Three different atoms in a one-dimensional trap

Atoms A, B and C of masses 6, 1 and 1 move on a continuous line, each in a harmonic trap with ħ = ω = 1. Pairs repel by gδ(x − x′), with g(AB) = 5, g(AC) = 2 and g(BC) = 1. E is the lowest level of even parity of the internal motion, without the centre of mass's ½.

Bounds are rounded outwards (lower ones down, upper ones up). Gaps come from the printed numbers.

In mass-scaled coordinates this is a plane oscillator, where a pair of reduced mass μ makes a δ line of strength γ = g√μ: 5√(6/7) = 4.6291 for AB, 2√(6/7) = 1.8516 for AC and 1√(1/2) = 0.70711 for BC. Each ordering fills a wedge of angle φ, with cos²φ = (6/7) × (6/7)/6² = 1/49 (81.79°) for BAC, cos²φ = (6/7) × (1/2)/1² = 3/7 (49.11°) for ABC and cos²φ = (6/7) × (1/2)/1² = 3/7 (49.11°) for ACB. Free levels are 1, 3, 3, 3, 5, 5, 5, 5, …, and hard cores on all three pairs give 1 + 180°/81.79° in BAC, so 1 ≤ E ≤ 3.201.

In the free state with (0, 0) quanta along and across AB, √π V = 4.6291 + 1.8516 + 0.70711 ≈ 7.188, so first order estimates 1 + 7.188/√π = 5.055, beyond even the hard-core value.

Weinstein weakens each line by letting it act on only n Hermite modes. With G their free resolvent, each negative eigenvalue of 1/γ + G(ε) is a level lifted above ε. Take ε = 2.22 and the mode exp(−x²/2), which leaves 1.72 for the motion across. On one line G = Γ(−0.61)/2Γ(−0.11) = 0.19062. Between lines √π G = Σⱼ C(2j, j) 4⁻ʲ cos²ʲφ/(2j + 1 − ε):
AB and AC: −1/1.22 + (1/98)/0.78 + (3/19208)/2.78 + 2.66×10⁻⁶/4.78 + 4.74×10⁻⁸/6.78 + …, so the whole series gives G = −0.45504
AB and BC: −1/1.22 + (3/14)/0.78 + (27/392)/2.78 + (135/5488)/4.78 + 0.00922/6.78 + …, so G = −0.28946
AC and BC: −1/1.22 + (3/14)/0.78 + (27/392)/2.78 + (135/5488)/4.78 + 0.00922/6.78 + …, so G = −0.28946.
On AB, AC and BC, 1/γ + G = [[0.21602 + 0.19062, −0.45504, −0.28946], [−0.45504, 0.54006 + 0.19062, −0.28946], [−0.28946, −0.28946, 1.41421 + 0.19062]], with eigenvalues −0.015, 1.05 and 1.71. Of one free level under 2.22, none can stay, so E ≥ 2.22. At 2.27, [[0.452, −0.436, −0.260], [−0.436, 0.776, −0.260], [−0.260, −0.260, 1.650]] lifts zero of one, too few.

Rayleigh–Ritz with polynomials in each wedge's polar coordinates gives upper bounds. Gaps are relative to the shift from 1, about 1.57.
n | trial functions | lower | upper | gap | time
1 | 7 | 2.22 | 2.65 | 27% | 60 ms
2 | 19 | 2.534 | 2.571 | 2.4% | 80 ms
4 | 61 | 2.5628 | 2.5687 | 0.38% | 90 ms
8 | 127 | 2.5672 | 2.5687 | 0.096% | 0.17 s
16 | 271 | 2.56827 | 2.56869 | 0.027% | 0.37 s
32 | 433 | 2.56855 | 2.56869 | 0.0089% | 0.92 s
So 2.56855 ≤ E ≤ 2.56869. Eight modes give 1.794 without AB (whose trial ⟨V⟩ is 0.176), 1.972 without AC (whose trial ⟨V⟩ is 0.289) and 2.325 without BC (whose trial ⟨V⟩ is 0.140).

The same methods enclose the other low levels of this symmetry.
level | free | bounds (lower at n = 8) | all cores hard
second | 3 | [3.256117, 3.256152] | 1 + 180°/49.11° ≈ 4.665 in ABC
third | 3 | [4.149360, 4.149369] | 1 + 180°/49.11° ≈ 4.665 in ACB
fourth | 3 | [4.4342, 4.4386] | 3 + 180°/81.79° ≈ 5.201 in BAC
fifth | 5 | [5.116759, 5.116763] | 1 + 360°/81.79° ≈ 5.402 in BAC
sixth | 5 | [5.228496, 5.228558] | 3 + 180°/49.11° ≈ 6.665 in ABC

Scaling all couplings:
g(AB), g(AC), g(BC) | lower at n = 16 | upper
0.5, 0.2, 0.1 | 1.351842 | 1.351859
2.5, 1, 0.5 | 2.13100 | 2.13131
10, 4, 2 | 2.91242 | 2.91272
50, 20, 10 | 3.152213 | 3.152305